Cutting a C₂₄H₁₆ hydrocarbon with five hexagons into fragments: lower bounds in the Hubbard model

The molecule is C₂₄H₁₆, with the SMILES C(=Cc1cc2ccc3cccc4ccc(c1)c2c34)c1ccccc1. Its 24 carbons, numbered in that order, have one π orbital each, and the 28 bonds are 1–2–…–16, 17–18, 19–20–21–22–23–24, 1–19, 3–16, 5–17, 8–18, 12–18, 15–17 and 19–24. The Hamiltonian is H = −t Σ hᵢⱼ + U Σ nᵢ↑nᵢ↓, where hᵢⱼ = Σσ (c†ᵢσ cⱼσ + h.c.) hops along a bond. Here t = 1 and U = 12, so energies are in units of t.

We bound E₀, the lowest energy of this finite lattice model with 24 π electrons, using interacting pieces of at most six atoms.

Bounds are rounded outwards (lower ones down, upper ones up, after a tiny safety margin that can shift even round values). Gaps and percentages come from the printed numbers.

From above, the best determinant found, which breaks spin symmetry with |n↑ − n↓| up to 0.97, gives −4.621 and a matrix-product state of bond dimension 300 gives E₀ ≤ −6.049, with a hopping energy of −11.8. For a lower bound, put xᵢ = nᵢ − 1 and qᵢ = xᵢ²/2. Since Σxᵢ = 0, the on-site terms equal 12Σqᵢ. If H is cut into pieces, E₀ is at least the sum of their lowest eigenvalues, each taken over all electron numbers N and spins S (Anderson's bound).

Start with the stars (an atom and its neighbours). Each term is shared equally among those of the 24 pieces that contain it. Like pieces share a row.

piece | how many | N, S | energy ≥
−(1/2)(h₁₂ + h₂₃) + 4(q₁ + q₂) + 3q₃ | 10 | 3, 1/2 | −0.3773
−(1/2)(h₁,₁₉ + h₁₉,₂₀ + h₁₉,₂₄) + 4(q₁ + q₂₀ + q₂₄) + 3q₁₉ | 2 | 4, 1 | −0.5257
−(1/2)(h₃₄ + h₄₅) + 3(q₃ + q₅) + 4q₄ | 2 | 3, 1/2 | −0.3998
−(1/2)(h₄₅ + h₅₆ + h₅,₁₇) + 4(q₄ + q₆) + 3(q₅ + q₁₇) | 4 | 4, 1 | −0.5516
−(1/2)(h₅,₁₇ + h₁₅,₁₇ + h₁₇,₁₈) + 3(q₅ + q₁₅ + q₁₇ + q₁₈) | 2 | 4, 1 | −0.6017
−(1/2)(h₉,₁₀ + h₁₀,₁₁) + 4(q₉ + q₁₀ + q₁₁) | 4 | 3, 1/2 | −0.3539

So E₀ ≥ −10×0.3773 − 2×0.5257 − 2×0.3998 − 4×0.5516 − 2×0.6017 − 4×0.3539 = −10.4494. The pieces' ground states disagree: ⟨h₅₆⟩ is 0.63 in {4, 5, 6, 17} but 0.79 in {5, 6, 7} (the symmetry-averaged trial state has 0.37), and ⟨q₁₇⟩ is 0.029 in {8, 12, 17, 18} but 0.076 in {5, 15, 17, 18} (the trial state has 0.024). Moving a little of a term to the piece where it contributes the higher energy raises the sum.

The next table tunes the shares, then adds a free-electron piece that spans the whole graph (its minimum is −Σ|one-electron levels|), and then lets overlapping pieces trade terms Sᵢ·Sⱼ, xᵢxⱼ and longer hops that cancel in the sum. A linking piece is a bond that those rings miss, with its neighbours if that makes at most six.

pieces | how many | atoms in each | equal | tuned | free piece | trades | gap/hopping energy | seconds
bonds | 28 | 2 | −19.42 | −19.22 | −18.90 | −18.90 | 109% | 1.5
stars | 24 | 3–4 | −10.45 | −7.61 | −7.61 | −7.51 | 12% | 4.0
connected triples | 40 | 3 | −11.65 | −9.15 | −9.15 | −9.12 | 26% | 6.0
hexagons with linking pieces | 8 | 4–6 | −8.43 | −7.55 | −7.55 | −7.50 | 12% | 17
connected sets of four | 65 | 4 | −10.99 | −7.27 | −7.27 | −6.99 | 8.0% | 36
bonds with all their neighbours | 28 | 4–6 | −9.72 | −6.87 | −6.87 | −6.68 | 5.3% | 37

For the bonds with all their neighbours, the three steps remove 78%, 0% and 5% of the equal shares' gap. The connected sets of four end above the hexagons with linking pieces, although the latter have up to six atoms.

Here is a whole certificate on the hexagons with linking pieces, with the shares from the column “tuned” rounded. Copies are images under the symmetries of H. A piece's slack is its mean in the symmetry-averaged trial state less its bound.

piece | copies | N, S | energy ≥ | slack
−0.5(h₁₂ + h₃₄ + h₃,₁₆) − h₂₃ + 0.4(q₁ + q₄ + q₁₆) + 11.7(q₂ + q₃) | 1 | 5, 1/2 | −0.596 | 0.076
0.2q₁ + 0.4q₂ | 1 | 2, 0 or 2, 1 | −0.001 | 0.012
−0.5(h₁₂ + h₁₉,₂₀ + h₁₉,₂₄) − h₁,₁₉ + 11.4q₁ − 0.1q₂ + 12.3q₁₉ + 0.9(q₂₀ + q₂₄) | 1 | 5, 1/2 | −0.575 | 0.075
−0.5(h₃₄ + h₃,₁₆ + h₅,₁₇ + h₁₅,₁₇) − (h₄₅ + h₁₅,₁₆) + 0.3q₃ + 11.6(q₄ + q₁₆) + 6.5(q₅ + q₁₅) + 2.6q₁₇ | 1 | 6, 0 | −1.196 | 0.309
−(h₅₆ + h₆₇ + h₇₈) − 0.5(h₅,₁₇ + h₁₇,₁₈) − 0.7h₈,₁₈ + 5.5q₅ + 12(q₆ + q₇) + 6.3q₈ + 4.7q₁₇ + 5.9q₁₈ | 2 | 6, 0 | −1.354 | 0.405
−(h₈₉ + h₉,₁₀ + h₁₀,₁₁ + h₁₁,₁₂) − 0.3(h₈,₁₈ + h₁₂,₁₈) + 5.7(q₈ + q₁₂) + 12(q₉ + q₁₀ + q₁₁) + 0.2q₁₈ | 1 | 6, 0 | −1.282 | 0.220
−0.5(h₁₉,₂₀ + h₁₉,₂₄) − (h₂₀,₂₁ + h₂₁,₂₂ + h₂₂,₂₃ + h₂₃,₂₄) − 0.3q₁₉ + 11.1(q₂₀ + q₂₄) + 12(q₂₁ + q₂₂ + q₂₃) | 1 | 6, 0 | −1.216 | 0.023

So E₀ ≥ −0.596 − 0.001 − 0.575 − 1.196 − 2×1.354 − 1.282 − 1.216 = −7.574. The slacks of all copies add up to 1.525, which is this certificate's gap, and 53% of that lies in the piece on {5, 6, 7, 8, 17, 18} and its image. The best entry in the table of all the cuts gives −6.68 ≤ E₀ ≤ −6.049.